# A lower bound from local energies: 5 electrons in 4 orbitals of the chloromethyl radical

The chloromethyl radical (CH₂Cl, SMILES [CH2]Cl). It lies in the yz plane. Bond lengths in Å: C–Cl 1.68. We keep 5 electrons in 4 atom-centred combinations of ROHF/6-31G* orbitals of the doublet, and freeze the other 20. They are 1 = py(Cl), 2 = sp(C→Cl), 3 = sp(Cl→C), 4 = px(C). Only the Coulomb integrals (pp|qq) and the larger exchange integrals (pq|pq) are kept, and the mean field of the others is included in h.

H = Σ h_pq E_pq + ½ Σ (pq|rs) (E_pq E_rs − δ_qr E_ps), where E_pq = a†_p↑ a_q↑ + a†_p↓ a_q↓. It is defined by these rounded integrals, in units of 10 millihartree, with h_pq = h_qp and (pq|rs) = (qp|rs) = (rs|pq). Any others are zero.
h11 = −213, h22 = −220, h33 = −241, h44 = −179, h23 = −39
(11|11) = 53, (11|22) = 34, (11|33) = 51, (11|44) = 29, (22|22) = 77, (22|33) = 46, (22|44) = 54, (33|33) = 68, (33|44) = 34, (44|44) = 53
(13|13) = 5, (24|24) = 5

Proved bounds are rounded outwards, and the gaps between them come from the printed numbers. Means, estimates and other approximate numbers below are rounded one at a time, so a list of them can miss its exact total in the last digit, and one that shows as zero may just be small. The bounds and gains that are used to compare choices come from unrounded coefficients, so a proof with rounded ones can differ from them. Choices that are combined are tuned again together, so their gains do not simply add.

The aim is to bound the lowest energy E with three up and two down electrons from below, using only a guess at the sizes of the ground state's amplitudes.

## A trial state

For an upper bound use a Gutzwiller state ψ. Start from the determinant with these molecular orbitals, given as unnormalized combinations of orbitals 1 to 4:
two electrons in each of (1, 0, 0, 0) and (0, 17, 20, 0)
one up electron in (0, 0, 0, 1)
Expand it in occupations of the original orbitals, and multiply each term by g_p for every doubly occupied p, with g = (1, 0.85, 0.85, 1).
Let z1 be the number of electrons in orbital 1 minus one, m1 its up electrons minus its down electrons, and so on. Summing exactly over the determinants of ψ gives, after rounding,
⟨z⟩ ≈ (1.00, −0.14, 0.14, 0.00)
⟨z²⟩ ≈ (1.00, 0.43, 0.43, 0.00)
The off-diagonal elements of h contribute −76.294 to its energy and the rest of H −648.948, both rounded up, so E ≤ −725.24.

## One square for each pair of determinants

Choose any positive number u_I for each determinant I. If H connects I and J by the element t, take the vector v = u_J |I⟩ ± u_I |J⟩, with the sign of t. The nonnegative operator |t| v v†/(u_I u_J) has that same element, and has |t| u_J/u_I and |t| u_I/u_J on its diagonal. Subtracting one of these for every such pair leaves a diagonal operator, with the values
e_I = H_II − Σ_J |H_IJ| u_J/u_I, summed over J ≠ I.
So E is at least the lowest of these local energies, which is Barta's inequality. The off-diagonal elements of H are the h_pq, for an electron that moves between p and q, and the exchange integrals (pq|pq), for two opposite spins that change places or a pair that moves. Measure the local energies from −661, the lowest H_II, and write a determinant by what each orbital holds.

Taking every u = 1 gives Gershgorin's bound.

The lowest local energies are those of these determinants, and of any with the same sum:
|2↑↓↑⟩: 0 − 2·39 = −78
|2↓↑↑⟩: 5 − 2·39 − 5 = −78
|202↑⟩: 15 − 2·39 = −63
So E ≥ −661 − 78 = −739. The mean local energy, weighted by u², is about −15.29.
That mean is the energy of u itself when the signs are ignored, so no choice of u can give a bound above it.

## Improving the guess

Raising u for a determinant raises its own local energy and lowers its neighbours'. So u should grow where the local energy is lowest. Take u to be a product of factors g^f, like a Jastrow factor, where each f is a simple function of the occupations. These are the families to try:
- each orbital's charge: z1, z2, z3, z4
- Gutzwiller factors: z1², z2², z3², z4²
- each orbital's spin: m1, m2, m3, m4
- spins across the strong hops: m2 m3
- charges across the strong hops: z2 z3
- both ends of a strong hop charged: z2² z3²
- other pairs of charges: z1 z2, z1 z3, z2 z4, z3 z4
- other coupled spins: m1 m3, m2 m4
A family is promising if it accounts for much of the variation in the local energy. So each round shows the share of its variance, weighted by u², that a least-squares fit gains from the family. But the bound depends only on the lowest local energies, so a family helps only if it tells those determinants from their neighbours. The last column is the lowest local energy with that family added, when all the g are tuned to make it highest (computed, not proved). We take the best by that column, for up to four rounds. After each choice we tune the g with a preference for values near 1, round them, and then adjust them in steps of 0.01 to raise the bound. That preference, as well as the rounding, can leave the bound below the value in the table.

## Round 1

| family | share of the variance | lowest local energy |
| --- | --- | --- |
| each orbital's charge | 56% | −78.0 |
| Gutzwiller factors | 16% | −70.9 |
| each orbital's spin | 11% | −75.8 |
| spins across the strong hops | 27% | −70.9 |
| charges across the strong hops | 13% | −71.3 |
| both ends of a strong hop charged | 1% | −70.9 |
| other pairs of charges | 44% | −78.0 |
| other coupled spins | 2% | −78.0 |

Take Gutzwiller factors. Tuning, rounding and adjusting the g gives
u = 0.96^(z2²) · 0.95^(z3²)

The lowest local energies are those of these determinants, and of any with the same sum, where the ratios are shown rounded:
|2↑↓↑⟩: 0 − 78·0.912 ≈ −71.14
|2↓↑↑⟩: 5 − 78·0.912 − 5·1.000 ≈ −71.14
|202↑⟩: 15 − 78·1.0965 ≈ −70.53
So E ≥ −661 − 71.14 = −732.14. The mean local energy, weighted by u², is about −15.67.

## Round 2

| family | share of the variance | lowest local energy |
| --- | --- | --- |
| each orbital's charge | 51% | −65.7 |
| each orbital's spin | 13% | −69.7 |
| spins across the strong hops | 22% | −70.9 |
| charges across the strong hops | 21% | −70.9 |
| both ends of a strong hop charged | 3% | −70.9 |
| other pairs of charges | 49% | −65.7 |
| other coupled spins | 3% | −70.9 |

Take each orbital's charge. Tuning, rounding and adjusting the g gives
u = 0.92^(z2²) · 0.91^(z3²) · 1.98^(z1) · 0.68^(z2) · 0.79^(z3)

The lowest local energies are those of these determinants, and of any with the same sum, where the ratios are shown rounded:
|2↑↓↑⟩: 0 − 39·0.97263 − 39·0.72063 ≈ −66.04
|2↓↑↑⟩: 5 − 39·0.97263 − 39·0.72063 − 5·1.00000 ≈ −66.04
|220↑⟩: 43 − 78·1.38768 − 5·0.15919 ≈ −66.03
So E ≥ −661 − 66.04 = −727.04. The mean local energy, weighted by u², is about −29.55.

## Round 3

| family | share of the variance | lowest local energy |
| --- | --- | --- |
| each orbital's spin | 37% | −64.5 |
| spins across the strong hops | 41% | −65.7 |
| charges across the strong hops | 10% | −65.7 |
| both ends of a strong hop charged | 7% | −65.7 |
| other pairs of charges | 16% | −65.7 |
| other coupled spins | 8% | −65.7 |

Take each orbital's spin. Tuning, rounding and adjusting the g gives
u = 0.9^(z2²) · 0.94^(z3²) · 2.49^(z1) · 0.67^(z2) · 0.78^(z3) · 0.71^(m2) · 0.69^(m3) · 2.06^(m4)

The lowest local energies are those of these determinants, and of any with the same sum, where the ratios are shown rounded:
|2↑↓↑⟩: 0 − 39·0.9572 − 39·0.7062 ≈ −64.87
|2↓↑↑⟩: 5 − 39·1.0134 − 39·0.7478 − 5·0.1188 ≈ −64.28
|220↑⟩: 43 − 39·1.4160 − 39·1.3373 − 5·0.0981 ≈ −64.87
So E ≥ −661 − 64.88 = −725.88. The mean local energy, weighted by u², is about −53.65.

## Round 4

| family | share of the variance | lowest local energy |
| --- | --- | --- |
| spins across the strong hops | 15% | −64.4 |
| charges across the strong hops | 15% | −64.5 |
| both ends of a strong hop charged | 15% | −64.5 |
| other pairs of charges | 22% | −64.4 |
| other coupled spins | 6% | −64.5 |

None of these beats the previous table's best by more than 2 millihartree, so stop.

## Where the slack is

The bound is about 0.64 below the upper bound. In ψ the squares account for 0.28 of that, and local energies above the lowest for 0.36. A perfect u would give about −725.43 (computed, not proved), which is the lowest energy if every off-diagonal element of H is made negative. That is E itself, to these digits, so the fermions' signs cost nothing here.

## Result

So −725.88 ≤ E ≤ −725.24 is proved for this Hamiltonian. The window is 0.64 wide (about 6.4 millihartree). Diagonalizing in floating point gives E ≈ −725.43, which isn't part of the proof.

# The same method for 5 electrons in 4 orbitals of the chloromethyl radical with its C–Cl bond stretched to 1.90 Å

The chloromethyl radical (CH₂Cl, SMILES [CH2]Cl), with its C–Cl bond stretched from 1.68 to 1.90 Å. It lies in the yz plane. We keep 5 electrons in 4 atom-centred combinations of ROHF/6-31G* orbitals of the doublet, and freeze the other 20. They are 1 = py(Cl), 2 = sp(C→Cl), 3 = sp(Cl→C), 4 = px(C). Only the Coulomb integrals (pp|qq) and the larger exchange integrals (pq|pq) are kept, and the mean field of the others is included in h.

H = Σ h_pq E_pq + ½ Σ (pq|rs) (E_pq E_rs − δ_qr E_ps), where E_pq = a†_p↑ a_q↑ + a†_p↓ a_q↓. It is defined by these rounded integrals, in units of 10 millihartree, with h_pq = h_qp and (pq|rs) = (qp|rs) = (rs|pq). Any others are zero.
h11 = −205, h22 = −203, h33 = −227, h44 = −171, h23 = −27
(11|11) = 52, (11|22) = 30, (11|33) = 50, (11|44) = 26, (22|22) = 72, (22|33) = 39, (22|44) = 55, (33|33) = 63, (33|44) = 31, (44|44) = 55
(13|13) = 4, (24|24) = 4

The aim is to bound the lowest energy E with three up and two down electrons from below, using only a guess at the sizes of the ground state's amplitudes.

## A trial state

For an upper bound use a Gutzwiller state ψ. Start from the determinant with these molecular orbitals, given as unnormalized combinations of orbitals 1 to 4:
two electrons in each of (1, 0, 0, 0) and (0, 4, 5, 0)
one up electron in (0, 0, 0, 1)
Expand it in occupations of the original orbitals, and multiply each term by g_p for every doubly occupied p, with g = (1, 0.8, 0.8, 1).
Summing exactly over the determinants of ψ gives, after rounding,
⟨z⟩ ≈ (1.00, −0.17, 0.17, 0.00)
⟨z²⟩ ≈ (1.00, 0.41, 0.41, 0.00)
The off-diagonal elements of h contribute −51.947 to its energy and the rest of H −618.728, both rounded up, so E ≤ −670.67.

## One square for each pair of determinants

The off-diagonal elements of H are the h_pq, for an electron that moves between p and q, and the exchange integrals (pq|pq), for two opposite spins that change places or a pair that moves. Measure the local energies from −630, the lowest H_II, and write a determinant by what each orbital holds.

Taking every u = 1 gives Gershgorin's bound.

The lowest local energies are those of these determinants, and of any with the same sum:
|2↑↓↑⟩: 0 − 2·27 = −54
|2↓↑↑⟩: 4 − 2·27 − 4 = −54
|↑022⟩: 19 − 2·27 − 4 = −39
So E ≥ −630 − 54 = −684. The mean local energy, weighted by u², is about 1.00.

## Improving the guess

Take u to be a product of factors g^f, like a Jastrow factor, where each f is a simple function of the occupations. These are the families to try:
- each orbital's charge: z1, z2, z3, z4
- Gutzwiller factors: z1², z2², z3², z4²
- each orbital's spin: m1, m2, m3, m4
- spins across the strong hops: m2 m3
- charges across the strong hops: z2 z3
- both ends of a strong hop charged: z2² z3²
- other pairs of charges: z1 z2, z1 z3, z2 z4, z3 z4
- other coupled spins: m1 m3, m2 m4
The last column is the lowest local energy with that family added, when all the g are tuned to make it highest (computed, not proved).

## Round 1

| family | share of the variance | lowest local energy |
| --- | --- | --- |
| each orbital's charge | 68% | −54.0 |
| Gutzwiller factors | 20% | −47.0 |
| each orbital's spin | 7% | −52.3 |
| spins across the strong hops | 15% | −47.0 |
| charges across the strong hops | 3% | −47.5 |
| both ends of a strong hop charged | 1% | −47.0 |
| other pairs of charges | 52% | −54.0 |
| other coupled spins | 2% | −54.0 |

Take spins across the strong hops. Tuning, rounding and adjusting the g gives
u = 0.87^(m2 m3)

The lowest local energies are those of these determinants, and of any with the same sum, where the ratios are shown rounded:
|2↑↓↑⟩: 0 − 54·0.87 ≈ −46.98
|202↑⟩: 16 − 54·1.1494 ≈ −46.07
|↑022⟩: 19 − 54·1.1494 − 4·1.0000 ≈ −47.07
So E ≥ −630 − 47.07 = −677.07. The mean local energy, weighted by u², is about −0.92.

## Round 2

| family | share of the variance | lowest local energy |
| --- | --- | --- |
| each orbital's charge | 68% | −42.0 |
| Gutzwiller factors | 17% | −47.0 |
| each orbital's spin | 2% | −46.1 |
| charges across the strong hops | 7% | −46.6 |
| both ends of a strong hop charged | 0% | −47.0 |
| other pairs of charges | 52% | −42.0 |
| other coupled spins | 1% | −46.8 |

Take each orbital's charge. Tuning, rounding and adjusting the g gives
u = 0.77^(m2 m3) · 1.74^(z1) · 0.69^(z2) · 0.83^(z3)

The lowest local energies are those of these determinants, and of any with the same sum, where the ratios are shown rounded:
|2↑↓↑⟩: 0 − 27·0.9262 − 27·0.6401 ≈ −42.29
|202↑⟩: 16 − 54·1.07964 ≈ −42.30
|↑022⟩: 19 − 54·1.079643 − 4·0.476100 ≈ −41.21
So E ≥ −630 − 42.31 = −672.31. The mean local energy, weighted by u², is about −16.91.

## Round 3

| family | share of the variance | lowest local energy |
| --- | --- | --- |
| Gutzwiller factors | 16% | −42.0 |
| each orbital's spin | 9% | −40.9 |
| charges across the strong hops | 14% | −42.0 |
| both ends of a strong hop charged | 11% | −42.0 |
| other pairs of charges | 27% | −42.0 |
| other coupled spins | 0% | −41.5 |

Take each orbital's spin. Tuning, rounding and adjusting the g gives
u = 0.78^(m2 m3) · 1.75^(z1) · 0.69^(z2) · 0.84^(z3) · 0.76^(m2) · 0.73^(m3) · 1.8^(m4)

The lowest local energies are those of these determinants, and of any with the same sum, where the ratios are shown rounded:
|2↑↓↑⟩: 0 − 27·0.9121 − 27·0.6154 ≈ −41.24
|2↓↑↑⟩: 4 − 27·0.989 − 27·0.667 − 4·0.108 ≈ −41.14
|202↑⟩: 16 − 27·1.0964 − 27·1.0115 ≈ −40.91
So E ≥ −630 − 41.25 = −671.25. The mean local energy, weighted by u², is about −29.40.

## Round 4

| family | share of the variance | lowest local energy |
| --- | --- | --- |
| Gutzwiller factors | 9% | −40.9 |
| charges across the strong hops | 9% | −40.9 |
| both ends of a strong hop charged | 6% | −40.9 |
| other pairs of charges | 24% | −40.9 |
| other coupled spins | 2% | −40.9 |

None of these beats the previous table's best by more than 2 millihartree, so stop.

## Where the slack is

The bound is about 0.58 below the upper bound. In ψ the squares account for 0.32 of that, and local energies above the lowest for 0.25. Rounding accounts for the remaining 0.01. A perfect u would give about −670.89 (computed, not proved), which is the lowest energy if every off-diagonal element of H is made negative. That is E itself, to these digits, so the fermions' signs cost nothing here.

## Result

So −671.25 ≤ E ≤ −670.67 is proved for this Hamiltonian. The window is 0.58 wide (about 5.8 millihartree). Diagonalizing in floating point gives E ≈ −670.89, which isn't part of the proof.

# The same method for 5 electrons in 4 orbitals of the chloromethyl radical with its C–Cl bond stretched to 3.80 Å

The chloromethyl radical (CH₂Cl, SMILES [CH2]Cl), with its C–Cl bond stretched from 1.68 to 3.80 Å. It lies in the yz plane. We keep 5 electrons in 4 atom-centred combinations of ROHF/6-31G* orbitals of the doublet, and freeze the other 20. They are 1 = py(Cl), 2 = p(C→Cl), 3 = p(Cl→C), 4 = px(C). Only the Coulomb integrals (pp|qq) and the larger exchange integrals (pq|pq) are kept, and the mean field of the others is included in h.

H = Σ h_pq E_pq + ½ Σ (pq|rs) (E_pq E_rs − δ_qr E_ps), where E_pq = a†_p↑ a_q↑ + a†_p↓ a_q↓. It is defined by these rounded integrals, in units of 10 millihartree, with h_pq = h_qp and (pq|rs) = (qp|rs) = (rs|pq). Any others are zero.
h11 = −177, h22 = −134, h33 = −174, h44 = −128, h23 = −4
(11|11) = 52, (11|22) = 15, (11|33) = 45, (11|44) = 14, (22|22) = 61, (22|33) = 17, (22|44) = 53, (33|33) = 49, (33|44) = 15, (44|44) = 59
(13|13) = 3, (24|24) = 3

The aim is to bound the lowest energy E with three up and two down electrons from below, using only a guess at the sizes of the ground state's amplitudes.

## A trial state

For an upper bound use a Gutzwiller state ψ. Start from the determinant with these molecular orbitals, given as unnormalized combinations of orbitals 1 to 4:
two electrons in each of (1, 0, 0, 0) and (0, 1, 2, 0)
one up electron in (0, 0, 0, 1)
Expand it in occupations of the original orbitals, and multiply each term by g_p for every doubly occupied p, with g = (1, 0.3, 0.3, 1).
Summing exactly over the determinants of ψ gives, after rounding,
⟨z⟩ ≈ (1.00, −0.14, 0.14, 0.00)
⟨z²⟩ ≈ (1.00, 0.16, 0.16, 0.00)
The off-diagonal elements of h contribute −5.03 to its energy and the rest of H −507.01, both rounded up, so E ≤ −512.04.

## One square for each pair of determinants

The off-diagonal elements of H are the h_pq, for an electron that moves between p and q, and the exchange integrals (pq|pq), for two opposite spins that change places or a pair that moves. Measure the local energies from −511, the lowest H_II, and write a determinant by what each orbital holds.

Taking every u = 1 gives Gershgorin's bound.

The lowest local energies are those of these determinants, and of any with the same sum:
|2↑↓↑⟩: 0 − 2·4 = −8
|2↓↑↑⟩: 3 − 2·4 − 3 = −8
|↑↑2↓⟩: 6 − 4 − 3 = −1
So E ≥ −511 − 8 = −519. The mean local energy, weighted by u², is about 42.21.

## Improving the guess

Take u to be a product of factors g^f, like a Jastrow factor, where each f is a simple function of the occupations. These are the families to try:
- each orbital's charge: z1, z2, z3, z4
- Gutzwiller factors: z1², z2², z3², z4²
- each orbital's spin: m1, m2, m3, m4
- spins across the strong hops: m2 m3
- charges across the strong hops: z2 z3
- both ends of a strong hop charged: z2² z3²
- other pairs of charges: z1 z2, z1 z3, z2 z4, z3 z4
- other coupled spins: m1 m3, m2 m4
The last column is the lowest local energy with that family added, when all the g are tuned to make it highest (computed, not proved).

## Round 1

| family | share of the variance | lowest local energy |
| --- | --- | --- |
| each orbital's charge | 76% | −8.0 |
| Gutzwiller factors | 22% | −4.4 |
| each orbital's spin | 2% | −7.0 |
| spins across the strong hops | 1% | −4.9 |
| charges across the strong hops | 2% | −5.4 |
| both ends of a strong hop charged | 2% | −4.4 |
| other pairs of charges | 58% | −8.0 |
| other coupled spins | 2% | −8.0 |

Take Gutzwiller factors. Tuning, rounding and adjusting the g gives
u = 0.75^(z2²) · 0.74^(z3²)

The lowest local energies are those of these determinants, and of any with the same sum, where the ratios are shown rounded:
|2↑↓↑⟩: 0 − 8·0.555 ≈ −4.44
|2↓↑↑⟩: 3 − 8·0.555 − 3·1.000 ≈ −4.44
|↑022⟩: 13 − 8·1.8018 − 3·1.0000 ≈ −4.41
So E ≥ −511 − 4.44 = −515.44. The mean local energy, weighted by u², is about 38.55.

## Round 2

| family | share of the variance | lowest local energy |
| --- | --- | --- |
| each orbital's charge | 56% | −2.7 |
| each orbital's spin | 0% | −3.9 |
| spins across the strong hops | 0% | −4.4 |
| charges across the strong hops | 0% | −3.9 |
| both ends of a strong hop charged | 0% | −4.4 |
| other pairs of charges | 69% | −2.4 |
| other coupled spins | 0% | −4.4 |

Take other pairs of charges. Tuning, rounding and adjusting the g gives
u = 0.51^(z2²) · 0.5^(z3²) · 0.76^(z1 z2) · 1.45^(z1 z3) · 0.69^(z2 z4) · 1.55^(z3 z4)

The lowest local energies are those of these determinants, and of any with the same sum, where the ratios are shown rounded:
|2↑↓↑⟩: 0 − 4·0.487 − 4·0.134 ≈ −2.48
|2↓↑↑⟩: 3 − 3·1.000 − 4·0.487 − 4·0.134 ≈ −2.48
|202↑⟩: 14 − 8·2.055 ≈ −2.44
So E ≥ −511 − 2.49 = −513.49. The mean local energy, weighted by u², is about 29.92.

## Round 3

| family | share of the variance | lowest local energy |
| --- | --- | --- |
| each orbital's charge | 1% | −2.4 |
| each orbital's spin | 0% | −2.0 |
| spins across the strong hops | 0% | −2.4 |
| charges across the strong hops | 1% | −2.4 |
| both ends of a strong hop charged | 0% | −2.4 |
| other coupled spins | 0% | −2.4 |

Take each orbital's spin. Tuning, rounding and adjusting the g gives
u = 0.5^(z2²) · 0.53^(z3²) · 0.74^(z1 z2) · 1.44^(z1 z3) · 0.69^(z2 z4) · 1.56^(z3 z4) · 0.99^(m2) · 0.78^(m3) · 1.29^(m4)

The lowest local energies are those of these determinants, and of any with the same sum, where the ratios are shown rounded:
|2↑↑↓⟩: 3 − 3·1.698 ≈ −2.09
|2↓↑↑⟩: 3 − 4·0.655 − 3·0.589 − 4·0.173 ≈ −2.08
|↑↑2↓⟩: 6 − 3·1.698 − 4·0.743 ≈ −2.07
So E ≥ −511 − 2.1 = −513.1. The mean local energy, weighted by u², is about 25.62.

## Round 4

| family | share of the variance | lowest local energy |
| --- | --- | --- |
| each orbital's charge | 1% | −2.0 |
| spins across the strong hops | 0% | −2.0 |
| charges across the strong hops | 1% | −2.0 |
| both ends of a strong hop charged | 0% | −2.0 |
| other coupled spins | 0% | −2.0 |

None of these beats the previous table's best by more than 2 millihartree, so stop.

## Where the slack is

The bound is about 1.06 below the upper bound. In ψ the squares account for 0.99 of that, and local energies above the lowest for 0.06. Rounding accounts for the remaining 0.01. A perfect u would give about −513.01 (computed, not proved), which is the lowest energy if every off-diagonal element of H is made negative. That is E itself, to these digits, so the fermions' signs cost nothing here.

## Result

So −513.10 ≤ E ≤ −512.04 is proved for this Hamiltonian. The window is 1.06 wide (about 11 millihartree). Diagonalizing in floating point gives E ≈ −513.01, which isn't part of the proof.